Delsarte–Yudin bounds for 13 particles on the sphere S² with the attractive–repulsive power law r⁴ − 8r

N = 13 classical particles lie on the unit sphere in ℝ³, and r is the chord between two. The energy E sums r⁴ − 8r over all 78 pairs, and E₀ is its minimum. Particles may coincide.

Bounds are rounded outwards (lower ones down, upper ones up). Gaps and the slack on the trial come from the printed bounds, and shares of the slack are rounded so that they add up.

Write r⁴ − 8r as f(t), with t = x·y = 1 − r²/2. The zonal polynomials of S² are P₁ = t, P₂ = (3t² − 1)/2, P₃ = (5t³ − 3t)/2, P₄ = (35t⁴ − 30t² + 3)/8, P₅ = (63t⁵ − 70t³ + 15t)/8, … By the addition theorem, each structure factor S_k = 1 + (2/13) Σ_pairs P_k(t) is a sum of squares. For h = Σ c_k P_k,
E = 84.5 c₀ − 6.5 h(1) + Σ_pairs (f − h) + 6.5 Σ_(k≥1) c_k S_k,
so E₀ ≥ 84.5 c₀ − 6.5 h(1) if h ≤ f and c₁, c₂, … ≥ 0. Numerically f = −5.33 − 1.60 P₁ + 4.19 P₂ + 0.711 P₃ + 0.416 P₄ + 0.274 P₅ + 0.194 P₆ + … The negative P₁ term rules out h = f.

Linear programs find h, and interval arithmetic proves h ≤ f. The dual optimum (uncertified) gives a particle w partners at each contact point t, and its first negative S_k shows the least degree worth trying next.
degree | t (w) with w ≥ 0.01 | f(t) | lower bound | next S_k ≤ −0.002 (k ≤ 30) | seconds
1 | 0.206 (12) | −7.56 | −590 | S₂ = −4.2 | <0.01
2 | 0.527 (12) | −6.886 | −537.1 | S₃ = −4.1 | 0.03
3 | 0.057 (6), 0.746 (6) | −7.43, −5.444 | −502.7 | S₅ = −0.83 | 0.03
5 | 0.107 (6.6), 0.777 (5.4) | −7.502, −5.144 | −502.5 | S₆ = −2.5 | 0.04
7 | −0.062 (4.2), 0.489 (4.6), 0.836 (3.2) | −7.148, −7.043, −4.474 | −499.5 | S₉ = −0.87 | 0.04
9 | −0.119 (3.5), 0.388 (4.4), 0.691 (0.89), 0.82 (3.3) | −6.959, −7.353, −5.907, −4.67 | −499.2 | S₁₃ = −0.32 | 0.05
13 | −0.116 (3.5), 0.373 (3.9), 0.625 (1.3), 0.823 (3.3) | −6.97, −7.386, −6.366, −4.635 | −499.2 | S₁₇ = −0.27 | 0.06
18 | −0.116 (3.5), 0.332 (1.7), 0.417 (2.5), 0.659 (1.2), 0.825 (3.2) | −6.97, −7.462, −7.279, −6.142, −4.61 | −499.2 | – | 0.07

The best of 300 descents has, numerically, the point group Cs and 7 kinds of site, with t from −0.418 to 0.843. Its S_k start 5.3, 0.33, 0.31, 0.39, 0.0063, 0.22. Its verified energy gives −499.2 ≤ E₀ ≤ −487.3. Random positions average −416.0, so the correlation energy (the amount that the upper bound saves) is 71.3. Relative to the correlation energy, the gap is 144% at degree 1, 70% at 2, 22% at 3, 21% at 5, 17% at 7, 17% at 9, 17% at 13 and 17% at 18.

A short certificate is exactly
h = −6.038 + 2.42 P₂ + 1.69 P₃ + 0.06 P₅ + 0.23 P₆,
with h ≤ f proved on 17 subintervals. It has h(1) = −1.638 against f(1) = 0, so E₀ ≥ −499.6. Its slack on the trial is 12.3. From unrounded values, the S_k supply 73.0% of that, including S₂ (42.8%), S₃ (27.5%) and S₆ (2.7%). The table shares out the rest, assigning the trial's pairs to the nearest local minimum of f − h.
t | P₂, P₃, P₅, P₆ | f | h | pairs | share of slack
−0.065 | −0.494, 0.097, −0.119, −0.285 | −7.139 | −7.142 | 26 | 24.9%
0.498 | −0.128, −0.438, 0.094, 0.324 | −7.008 | −7.008 | 27 | 1.3%
0.832 | 0.538, 0.192, −0.34, −0.415 | −4.524 | −4.527 | 25 | 0.8%

The same h gives E₀ ≥ −3.019N² + 0.819N for every N.
N | lower | upper
11 | −356.29 | −347.42
12 | −425.0 | −414.4
13 | −499.6 | −487.3
14 | −580.3 | −566.0
15 | −667.0 | −650.5